Handy–Bessis bounds for the potential 1/r⁸ + 2r⁶ (three dimensions, ℓ = 0)

A particle in three dimensions has H = p² + V(r), with V = 1/r⁸ + 2r⁶ and ħ = 2m = 1. Its angular momentum is ℓ = 0. Bound the lowest level of this sector, E₀.

Bounds, including derived ones, are rounded outwards (lower ones down, upper ones up). Widths come from the printed numbers.

The reduced radial function u obeys −u″ + Uu = Eu, with U = V, and vanishes at the origin faster than any power. The lowest state has no node, so μₜ = ∫rᵗu dr are the moments of a positive measure. For a test function h, (H − E)h = R with
  R = −h″ + (2r⁶ + r⁻⁸ − E)h.
At E = E₀, ∫Ru dr = 0. Taking h = rᵗ for any integer t gives
  2μₜ₊₆ − Eμₜ − t(t − 1)μₜ₋₂ + μₜ₋₈ = 0
With μ₀ = 1, in terms of E, μ₁, μ₋₁, μ₋₂, μ₋₃, μ₄, μ₋₄, μ₅, μ₆ and μ₇,
  μ₋₈ = E − 2μ₆
  μ₋₉ = Eμ₋₁ + 2μ₋₃ − 2μ₅
  μ₋₇ = Eμ₁ − 2μ₇
  μ₋₁₀ = Eμ₋₂ − 2μ₄ + 6μ₋₄

Their Hankel matrix must be positive, also when weighted by r. Where that fails, some h has R > 0, which the integral above forbids at E₀. At E = 7,
  h = r² − 7r + 15.26 − 9.9r⁻¹ + 2r⁻²
  h″ = 2 − 19.8r⁻³ + 12r⁻⁴
  R = 2r⁸ − 14r⁷ + 30.52r⁶ − 19.8r⁵ + 4r⁴ − 7r² + 49r − 108.82 + 69.3r⁻¹ − 14r⁻² + 19.8r⁻³ − 12r⁻⁴ + r⁻⁶ − 7r⁻⁷ + 15.26r⁻⁸ − 9.9r⁻⁹ + 2r⁻¹⁰
R is positive for r > 0, with minimum 0.14 at r ≈ 1.05. As h > 0 too, the local energy E + R/h exceeds E, and E₀ > 7 (Barta).
At E = 24,
  h = r³ − 9r² + 30.6r − 48.68 + 37.8r⁻¹ − 14r⁻² + 2r⁻³
  h″ = 6r − 18 + 75.6r⁻³ − 84r⁻⁴ + 24r⁻⁵
  R = 2r⁹ − 18r⁸ + 61.2r⁷ − 97.36r⁶ + 75.6r⁵ − 28r⁴ − 20r³ + 216r² − 740.4r + 1186.32 − 907.2r⁻¹ + 336r⁻² − 123.6r⁻³ + 84r⁻⁴ − 23r⁻⁵ − 9r⁻⁶ + 30.6r⁻⁷ − 48.68r⁻⁸ + 37.8r⁻⁹ − 14r⁻¹⁰ + 2r⁻¹¹
R is positive for r > 0, with minimum 0.066 at r ≈ 1.54. Here h changes sign at r ≈ 0.631 and 1.63. Kept only where h < 0, so that hR < 0, the test function is a trial state of energy below E, so E₀ < 24.
At E = 14.4,
  h = r⁴ − 7.6r³ + 23.4r² − 37.8r + 35.1455 − 19.685r⁻¹ + 6.62r⁻² − 1.24r⁻³ + 0.1r⁻⁴
  h″ = 12r² − 45.6r + 46.8 − 39.37r⁻³ + 39.72r⁻⁴ − 14.88r⁻⁵ + 2r⁻⁶
  R = 2r¹⁰ − 15.2r⁹ + 46.8r⁸ − 75.6r⁷ + 70.291r⁶ − 39.37r⁵ − 1.16r⁴ + 106.96r³ − 348.76r² + 589.92r − 552.8952 + 283.464r⁻¹ − 95.328r⁻² + 57.226r⁻³ − 40.16r⁻⁴ + 7.28r⁻⁵ + 21.4r⁻⁶ − 37.8r⁻⁷ + 35.1455r⁻⁸ − 19.685r⁻⁹ + 6.62r⁻¹⁰ − 1.24r⁻¹¹ + 0.1r⁻¹²
R is positive for r > 0, with minimum 0.0021 at r ≈ 0.921. Here h changes sign at r ≈ 0.459 and 1.80, so E₀ < 14.4.
The table has the best bounds found as more moments are used, each with an exactly checked h. Diagonalization guides the search for E. The interval's width is relative to the first excitation energy in this sector, E₁ − E₀ ≈ 23.5.

moments | matrix size | E₀ | width | seconds
r⁻⁸ to r⁶ | 8 | ≥ 2 | — | 0.04
r⁻⁹ to r⁷ | 9 | ≥ 2 | — | 0.05
r⁻¹¹ to r⁹ | 11 | [12.2, 21] | 0.37 | 0.08
r⁻¹³ to r¹¹ | 13 | [13.60, 14.23] | 0.027 | 0.1
r⁻¹⁵ to r¹³ | 15 | [13.795, 13.859] | 0.0027 | 0.2
r⁻¹⁷ to r¹⁵ | 17 | [13.8441, 13.851] | 2.9×10⁻⁴ | 0.3
r⁻²¹ to r¹⁹ | 21 | [13.845303, 13.845378] | 3.2×10⁻⁶ | 0.4

With moments from r⁻¹³ to r¹¹: without the matrix weighted by r, only E₀ ≥ 8 is found.

Let E* be the lowest level for ℓ = 1. With test functions h,
  R = −h″ + (2r⁶ + 2r⁻² + r⁻⁸ − E)h
  2μₜ₊₆ − Eμₜ − (t + 1)(t − 2)μₜ₋₂ + μₜ₋₈ = 0
  μ₋₈ = E − 2μ₋₂ − 2μ₆
  μ₋₉ = Eμ₋₁ − 2μ₅
  μ₋₇ = Eμ₁ − 2μ₋₁ − 2μ₇
At E = 10,
  h = r² − 5r + 8.26 − 4.96r⁻¹ + r⁻²
  h″ = 2 − 9.92r⁻³ + 6r⁻⁴
  R = 2r⁸ − 10r⁷ + 16.52r⁶ − 9.92r⁵ + 2r⁴ − 10r² + 50r − 82.6 + 39.6r⁻¹ + 6.52r⁻² − 4r⁻⁴ + r⁻⁶ − 5r⁻⁷ + 8.26r⁻⁸ − 4.96r⁻⁹ + r⁻¹⁰
R is positive for r > 0, with minimum 0.10 at r ≈ 1.12. Also h > 0, so E* > 10.
At E = 27,
  h = r³ − 9r² + 30.7r − 48.92 + 37.9r⁻¹ − 14r⁻² + 2r⁻³
  h″ = 6r − 18 + 75.8r⁻³ − 84r⁻⁴ + 24r⁻⁵
  R = 2r⁹ − 18r⁸ + 61.4r⁷ − 97.84r⁶ + 75.8r⁵ − 28r⁴ − 23r³ + 243r² − 832.9r + 1320.84 − 961.9r⁻¹ + 280.16r⁻² − 54r⁻³ + 56r⁻⁴ − 19r⁻⁵ − 9r⁻⁶ + 30.7r⁻⁷ − 48.92r⁻⁸ + 37.9r⁻⁹ − 14r⁻¹⁰ + 2r⁻¹¹
R is positive for r > 0, with minimum 0.082 at r ≈ 1.57. Here h changes sign at r ≈ 0.613 and 1.65, so E* < 27.
Moments from r⁻²¹ to r¹⁹ put E* in [15.736678, 15.73677], and E* − E₀ in [1.891300, 1.891467].